Ground state of 14 particles with the Coulomb repulsion 1/r in a hard-walled disc

14 identical classical particles are confined to the disc ρ ≤ 1 in 2 dimensions. Each of the 91 pairs adds v = 1/r, with r the straight-line distance. Enclose the lowest energy E₀ over all configurations.

Bounds, including the cost of any other n, are rounded outwards (lower ones down, upper ones up). Gaps come from the printed bounds.

The tangent in r² at r = 1.47 gives v ≥ 1.0204 − 0.15741r² (rounded outwards). All points lie in a ball of squared radius 1, so Σ_pairs r² ≤ 196, and E₀ ≥ 62.0. A regular 14-gon at ρ = 1 has the distances 0.445, 0.868, 1.247, 1.564, 1.802, 1.95, 2. Unrounded, they give v = 2.24698, 1.15238, 0.801938, 0.639524, 0.554958, 0.512858, 0.500000, so E₀ ≤ 86.221.

The best of 600 numerical descents (13 mirror lines), with its particles grouped by ρ, and with distances and energies from the unrounded positions:
particles | ρ | azimuths φ (°) | nearest r | Σv within
1 | 0 | – | 1 | 0
13 | 1 | 0 28 55 83 111 138 166 194 222 249 277 305 332 | 0.479 | 72.3473
Pairs between rows add 13.0000. The total, verified and rounded up, gives E₀ ≤ 85.3473.

Let K(x, x′) = Σ_m K_m(ρ, ρ′) cos m(φ − φ′). If each K_m is a positive semidefinite form in a few functions of ρ, then Σ_ij K, with i = j included, is a sum of squares. Subtracting it and sharing the one-body terms among the pairs gives E₀ ≥ 91 min [v − 2K(x, x′) + W(x) + W(x′)] with W = −K(x, x)/13. With functions adapted to the trial configuration above, a semidefinite program picks K at sampled positions, and the minimum is then bounded rigorously on small cells that cover all positions. Its dual, the relaxed optimum, is a pair distribution that no configuration need have. The table gives its (uncertified) particle count and mean ρ in zones cut midway between the rows above. Gaps are relative to 14a|v′(a)| = 29.2, with a = 0.479 the median nearest distance.
functions for m = 0, 1, … | relaxed optimum | lower bound | gap | seconds
3 1 1 1 | 0.01 at 0.25, 13.99 at 1 | 76.07 | 32% | 7.2
4 2 2 1 1 1 | 0.01 at 0.22, 13.99 at 1 | 81.97 | 12% | 6.9
5 3 3 2 2 2 1 1 1 | 1 at ≈0, 13 at 1 | 84.901 | 1.5% | 6.8
6 5 4 4 3 3 3 2 2 2 1 1 1 1 | 1 at ≈0, 13 at 1 | 85.3427 | 0.016% | 12

A harmonic costs nothing on a thin ring where its own sum vanishes. On the trial's largest row, the unrounded angles give Σ_ij cos m(φ − φ′) = 0, 0, 0, 0, 0, 0, 0, 0, 0, 0, 0, 0, 169 for m = 1 to 13. Most of the best kernel's gap of 0.0046 is lost in passing from sampled positions to whole cells.

The number n of particles with ρ < 0.5 is 1 in the trial and 1 in the best kernel's relaxed optimum. Once n is fixed, pairs with two, one or no particles there can have separate minima. For n = 1 a new kernel gives 13 × 0.932711 + 78 × 0.9386933 ≥ 85.3433. One more kernel is made for n = 0 and one for n = 2 to 14 together (26 s in all), and each n takes the best bound from any kernel, the earlier ones included:
n | E, at least
0 | 86.1040
1 | 85.3433
2 | 85.9895
3 | 86.9633
4 to 14 | 87.9153
Every ground state thus has n = 1, and any other n costs at least 0.64 more. In all, 85.3433 ≤ E₀ ≤ 85.3473, a gap of 0.014% against the tangent's 80%.